Glauber dynamics of a lattice gas on the cubic lattice with a site on every edge

Every site of the cubic lattice with a site on every edge (each corner site has 6 neighbours; each edge site has 2 neighbours) has a particle (●) or none (○). A configuration's weight has a factor 1/3 per bond with both ends occupied and 1/5 per particle on corner sites. At rate 1 each site is redrawn given the rest. Bound the generator's least nonzero decay rate Δ, for all large periodic systems whose sides are multiples of 6 cells.

All bounds and ranges are rounded outwards (lower limits down, upper ones up). The percentage width comes from the printed bounds.

Dobrushin's bound. A one-site difference between two coupled copies heals at rate 1. It spreads to a neighbour no faster than its influence, the total variation by which it changes that neighbour's law. So Δ ≥ 1 − Σ influence. Throughout, outside neighbours are treated as independent, even if shared or adjacent, which only adds cases. A site's law, as one neighbour (the partner) changes, with one row for each value of its odds:
other neighbours | odds ●:○ without the partner | P(●) if the partner is ●, ○ | influence (decimals rounded up)
corner site:
●●●●● | 1:1215 | 1/3646, 1/1216 | 0.00055
●●●●○ | 1:405 | 1/1216, 1/406 | 0.0017
●●●○○ | 1:135 | 1/406, 1/136 | 135/27608
●●○○○ | 1:45 | 1/136, 1/46 | 45/3128
●○○○○ | 1:15 | 1/46, 1/16 | 15/368
○○○○○ | 1:5 | 1/16, 1/6 | 5/48
edge site:
● | 1:3 | 1/10, 1/4 | 3/20
○ | 1:1 | 1/4, 1/2 | 1/4
Here weighting corner and edge sites 8:3 multiplies each term by the neighbour's weight over the site's, and 1 − max((9/4)·1/4, (16/3)·5/48) gives Δ ≥ 7/16.

Pairs. Minus the generator is a sum H of projectors hₓ = 1 − (conditional average over site x), which commute unless adjacent, so H² ≥ H + Σ{h,h′} over bonds. Also {h,h′} ≥ −c(th + h′/t) for any t > 0, with c the two sites' maximal correlation given the rest. The largest distinct values:
their odds without each other | joint weights | c²
1:45, 1:3 | [[1,9], [135,405]] | 810²/(10·540·136·414) = 0.00216
1:45, 1:1 | [[1,3], [135,135]] | 270²/(4·270·136·138) = 0.00360
1:15, 1:3 | [[1,9], [45,135]] | 270²/(10·180·46·144) = 9/1472
1:15, 1:1 | [[1,3], [45,45]] | 90²/(4·90·46·48) = 15/1472
1:5, 1:3 | [[1,9], [15,45]] | 90²/(10·60·16·54) = 1/64
1:5, 1:1 | [[1,3], [15,15]] | 30²/(4·30·16·18) = 5/192
So c ≤ 0.1614. Then weighting corner and edge sites 7:4 multiplies each term by the neighbour's weight over the site's, and 1 − max((24/7)·0.1614, (7/2)·0.1614) gives Δ ≥ 0.4351.

The coefficient of h may depend on the other sites, which h leaves alone. An exact check shows {h,h′} + ah + a′h′ ≥ 0 with these a, listed by the site's odds without its partner, for partner ●, ○:
corner site: 1:1215 → 0.07, 0; 1:405 → 0.08, 0; 1:135 → 0.11, 0; 1:45 → 0.14, 0; 1:15 → 0.21, 0.01; 1:5 → 0.37, 0.07
edge site: 1:3 → 0.2, 0.26; 1:1 → 0.14, 0.2
Over its bonds, a site's a add up, for example, to 2·0 + 4·0.11 = 0.44 amid ●●●●○○ (corner); 3·0 + 3·0.14 = 0.42 amid ●●●○○○ (corner); 4·0 + 2·0.21 = 0.42 amid ●●○○○○ (corner); 5·0.01 + 0.37 = 0.42 amid ●○○○○○ (corner); 6·0.07 = 0.42 amid ○○○○○○ (corner); 2·0.2 = 0.4 amid ●● (edge); 0.26 + 0.14 = 0.4 amid ●○ (edge); 2·0.2 = 0.4 amid ○○ (edge). The largest possible sum is 0.44, so Δ ≥ 0.56.

Clusters. A semidefinite program shares the products in H² among the bonds and the connected sets of k sites, so that each set's Σb{h,h′} + Σah is ≥ 0 for every boundary. Then Δ ≥ 1 − Σa, summed over the sets that contain a site.
k | shapes | boundary cases | Δ ≥ (each a constant) | Δ ≥ (each a depends on the neighbours) | unknowns in the latter | seconds
2 | 1 | 12 | 0.440 | 0.610 | 16 | 0.05
3 | 2 | 48 | 0.528 | 0.654 | 54 | 0.1
4 | 2 | 88 | 0.600 | 0.685 | 84 | 0.8
5 | 4 | 259 | 0.647 | 0.711 | 158 | 16
Without the positive products of non-neighbours, k = 5 gives 0.627.

Upper bound. Δ ≤ ⟨H²⟩/⟨H⟩ for any test function. Take Σεₓuₓ, with u = 1, 0 on ●, ○ and ε alternating in sign, of size 4:1 on corner and edge sites. With dₓ = hₓuₓ, the ratio is 1 + 2Σ_bonds Re(ε*ε′)⟨dd′⟩/Σ_sites |ε|²⟨d²⟩. Each average lies between its extremes over all boundary conditions of a surrounding patch:
patch | ⟨d²⟩ corner | ⟨d²⟩ edge | ⟨dd′⟩ | Δ ≤
8 sites (0.02 s) | 0.0162 to 0.0469 | 0.239 to 0.249 | 0.0039 to 0.0115 | 0.875
10 sites (0.02 s) | 0.0162 to 0.033 | 0.241 to 0.249 | 0.0039 to 0.0115 | 0.854
14 sites (0.03 s) | 0.0162 to 0.0191 | 0.244 to 0.248 | 0.004 to 0.00955 | 0.818
20 sites (0.5 s) | 0.0163 to 0.0187 | 0.246 to 0.248 | 0.00402 to 0.00464 | 0.816
Per cell, the last is 1 + (−48·0.00402)/(16·0.0187 + 3·0.248). So 0.711 ≤ Δ ≤ 0.816, a width of 13% of the upper bound.